Weighted clusters for the spin-1/2 XY model on the pendant-spin face-centred cubic lattice, J = (1, 1), Δ = 0

Spins 1/2 sit on the infinite face-centred cubic lattice with one extra site hanging from every site. Its 3D cell has two sites (A, B), and A(1,0,0) is A shifted by (1,0,0) cells. Each cell's seven bonds form two symmetry classes:
class 1, J₁ = 1: A–A(1,0,0), A–A(0,1,0), A–A(0,0,1), A–A(1,−1,0), A–A(1,0,1), A–A(0,1,1) (making a connected net)
class 2, J₂ = 1: A–B (to the pendant sites, making dimers)
H = Σ J (SˣᵢSˣⱼ + SʸᵢSʸⱼ + Δ SᶻᵢSᶻⱼ) counts each bond once, with Δ = 0 and ħ = 1. Bound the ground-state energy per site, e.

Bounds are rounded outwards (lower ones down, upper ones up), and a tiny safety margin can shift even round values. Unless stated otherwise, gaps and percentages come from the printed numbers.

Let t₁, t₂ be the means of ⟨SˣSˣ + SʸSʸ⟩ over each class and z₁, z₂ those of ⟨SᶻSᶻ⟩ over each class. Then e = 3t₁ + 0.5 t₂. One bond splits by its total Sᶻ, with levels −0.5, 0.5, 0. Term by term, e ≥ −(7/2) × 0.5 = −1.7500.

Any state bounds e from above. These repeat a unit along the given cell vectors, perhaps with commuting or disjoint gates on top, so that interval arithmetic can evaluate them on the infinite lattice.
optimized unit | repeated by | e ≤
four unentangled spins | (1,0,0) (1,−1,1) (0,1,1) | −0.375 + 10⁻⁶
four spins with 14 commuting gates exp(−iθSᶻSᶻ), one a bond, in local axes | (1,0,0) (1,−1,1) (0,1,1) | −0.4184
one 16-site cluster | (2,0,0) (1,0,2) (1,−2,0) | −0.4045
one 16-site cluster joined by two 4-site gates | (2,0,0) (1,0,2) (1,−2,0) | −0.4122

For Anderson's cluster bound, spread one cell's total couplings, 6 for t₁, 1 for t₂, 0 for z₁ and 0 for z₂, over the matching terms in a cluster, to make an operator W. Averaged over its symmetry copies, ⟨W⟩ = 2e in the ground state, so e ≥ λ/2 for its lowest eigenvalue λ. The weights can be tuned, and other terms added with weights that cancel over equivalent places, since neither changes that average. These are six of 41 clusters tried with tuned weights, each the best trade-off of bound and simplicity in its size range, except V, picked as a weaker contrast:
I, a class-1 tetrahedron with one of its 28 neighbours: A, A(1,0,0), A(0,1,0), A(0,0,−1), B(1,0,0)
II, a class-1 bond with five of its 20 neighbours: A, A(1,0,0), B, A(0,1,0), A(0,0,−1), A(1,−1,0), A(1,0,1)
III, a class-1 bond with seven of its 20 neighbours: A, A(1,0,0), B, A(0,1,1), A(0,−1,−1), A(0,1,0), A(0,0,−1), A(1,−1,0), A(1,0,1)
IV, a class-2 bond with ten of its twelve neighbours: A, B, A(0,1,1), A(0,−1,−1), A(0,−1,0), A(0,0,1), A(−1,1,0), A(−1,0,−1), A(0,1,0), A(0,0,−1), A(1,−1,0), A(1,0,1)
V, a class-1 square with six of its 30 neighbours and two further sites: A, A(1,0,0), A(1,1,1), A(0,1,1), A(0,1,0), A(1,0,1), B(0,1,0), B(1,0,1), B, B(1,0,0), B(0,1,1), B(1,1,1)
VI, A with its 13 neighbours: A, B, A(1,0,0), A(−1,0,0), A(0,1,0), A(0,−1,0), A(0,0,1), A(0,0,−1), A(1,−1,0), A(−1,1,0), A(1,0,1), A(−1,0,−1), A(0,1,1), A(0,−1,−1)

The table has certified lower bounds on e, with the number of free weights in brackets. The gap is from a row's best bound to the best trial state's energy, relative to that energy's magnitude, 0.4184.
cluster | sites | bonds by class | equal weights | tuned weights | added pair terms | added four-site terms | gap | seconds
I | 5 | 6+1 | −0.6036 | −0.5768 (2) | none free | −0.5764 (3) | 38% | <0.1
II | 7 | 11+1 | −0.6030 | −0.5406 (6) | −0.5355 (8) | −0.5302 (37) | 27% | 0.3
III | 9 | 17+1 | −0.6591 | −0.5266 (10) | −0.5235 (18) | −0.5115 (179) | 22% | 3
IV | 12 | 26+1 | −0.6403 | −0.5040 (8) | −0.5016 (18) | not run | 20% | 2
V | 12 | 12+6 | −0.5797 | none free | none free | none free | 39% | 0.4
VI | 14 | 36+1 | −0.5594 | −0.4899 (2) | none free | not run | 17% | 3
On VI, tuned weights close 49% of the gap from −0.5594 and added pair terms none. The 9 sites of III beat the 12 of V by 0.0682.

Number the sites of IV from 1 to 12. Each row's terms share its weight evenly.
for | terms | equal weight | mean in a ground state of that W | tuned weight
t₁ | 1–3, 1–4 | 6/13 | −0.005 | 1.12
t₁ | 1–5, 1–6, 1–7, 1–8, 1–9, 1–10, 1–11, 1–12 | 24/13 | −0.003 | 2.62
t₁ | 3–6, 3–7, 3–9, 3–12, 4–5, 4–8, 4–10, 4–11 | 24/13 | −0.159 | 1.38
t₁ | 5–6, 7–8, 9–10, 11–12 | 12/13 | −0.414 | 0.25
t₁ | 5–11, 6–12, 7–9, 8–10 | 12/13 | −0.106 | 0.63
t₂ | 1–2 | 1 | −0.498 | 1
z₁ | 1–3, 1–4 | 0 | −0.0003 | −0.18
z₁ | 1–5, 1–6, 1–7, 1–8, 1–9, 1–10, 1–11, 1–12 | 0 | −0.0002 | 1.09
z₁ | 3–6, 3–7, 3–9, 3–12, 4–5, 4–8, 4–10, 4–11 | 0 | −0.051 | −0.51
z₁ | 5–6, 7–8, 9–10, 11–12 | 0 | −0.176 | −0.11
z₁ | 5–11, 6–12, 7–9, 8–10 | 0 | −0.033 | −0.29
z₂ | 1–2 | 0 | −0.248 | 0
Equal weights let t₁ be −0.414 on 5–6 but −0.003 on the equivalent 1–5. Tuning gives these two terms the weights 0.063 and 0.33, and both means become −0.105 in a mixture of the tuned W's lowest states. For total Sᶻ = 0, 1, 2, 3, 4, W's lowest levels are −1.0082, −1.0076, −1.0047, −1.0028, −0.9848, and no other sector goes below the least of them. With these rounded weights, interval Cholesky factorization proves W ≥ −1.0082, so e ≥ −0.5041. The table's −0.5040 comes from a separate certificate, with the weights tuned to seven decimals.

That optimum still tells apart operators that the lattice makes equivalent. Added terms equalize the sets (a), (b) and (c) in turn, each the best of up to four tried, using five of the ten further free weights.
set | added terms | mean just before its turn | weight
(a) | Sᶻ₃Sᶻ₄ | −0.112 | −0.042
(a) | Sᶻ₅Sᶻ₉, Sᶻ₇Sᶻ₁₁, Sᶻ₈Sᶻ₁₂, Sᶻ₆Sᶻ₁₀ | −0.021 | 0.042
(b) | SˣSˣ + SʸSʸ on 3–5, 3–8, 3–10, 3–11, 4–6, 4–7, 4–9, 4–12 | 0.065 | −0.002
(b) | SˣSˣ + SʸSʸ on 5–7, 6–8, 9–11, 10–12 | 0.026 | −0.075
(b) | SˣSˣ + SʸSʸ on 5–10, 6–9, 7–12, 8–11 | 0.121 | 0.077
(c) | Sᶻ₃Sᶻ₁₁, Sᶻ₄Sᶻ₆, Sᶻ₄Sᶻ₉, Sᶻ₄Sᶻ₁₂, Sᶻ₃Sᶻ₅, Sᶻ₄Sᶻ₇, Sᶻ₃Sᶻ₈, Sᶻ₃Sᶻ₁₀ | −0.011 | 0.003
(c) | Sᶻ₅Sᶻ₇, Sᶻ₆Sᶻ₈, Sᶻ₉Sᶻ₁₁, Sᶻ₁₀Sᶻ₁₂ | −0.019 | −0.036
(c) | Sᶻ₅Sᶻ₁₀, Sᶻ₆Sᶻ₉, Sᶻ₇Sᶻ₁₂, Sᶻ₈Sᶻ₁₁ | −0.001 | 0.033
The twelve earlier weights are now 1.169, 2.654, 1.353, 0.278, 0.546, 1, −0.147, 0.934, −0.489, −0.058, −0.24, 0. With this rounding, W ≥ −1.0044, so e ≥ −0.5022, a gain of 0.0019. With unrounded weights, the three steps bring 64%, 27% and 9% of the gain. The table's −0.5016 comes from a separate certificate, with all 18 free weights tuned to seven decimals.

The best lower bound is the table's entry for VI with tuned weights, whose certificate isn't printed. So −0.4899 ≤ e ≤ −0.4184, which is 0.0434 to 0.1149 below the unentangled state's −0.375.
uncertified mean | optimum of cluster VI | best trial state | difference × coefficient in e
t₁ | −0.1001 | −0.0895 | 0.0318
t₂ | −0.3789 | −0.3000 | 0.0395
z₁ | −0.0101 | −0.0094 | 0.0000
z₂ | −0.1290 | −0.0587 | 0.0000
The last column adds up to 0.0713, which differs from cluster VI's gap of 0.0715 owing to rounding.

Retuning cluster IV, without added terms, at other values of Δ gives these bounds, beside its uncertified means:
Δ | e ≥ | t₁ | t₂ | z₁ | z₂
−0.6 | −0.5251 | 0.00 | 0.00 | 0.25 | 0.25
−0.4 | −0.4643 | −0.11 | −0.36 | −0.01 | −0.11
−0.2 | −0.4840 | −0.11 | −0.37 | −0.01 | −0.12
0.2 | −0.5261 | −0.10 | −0.38 | −0.02 | −0.13
0.4 | −0.5519 | −0.10 | −0.37 | −0.02 | −0.14
0.8 | −0.6184 | −0.10 | −0.36 | −0.04 | −0.16
Used as a trial state at another Δ, the original ground state has energy e + (3z₁ + 0.5 z₂)(Δ), which can't be below that row's bound. Since e ≤ −0.4184, Δ = 0.8 gives 3z₁ + 0.5 z₂ ≥ (−0.6184 + 0.4184)/0.8 ≥ −0.250 and Δ = −0.4 gives 3z₁ + 0.5 z₂ ≤ (−0.4643 + 0.4184)/(−0.4) ≤ 0.115.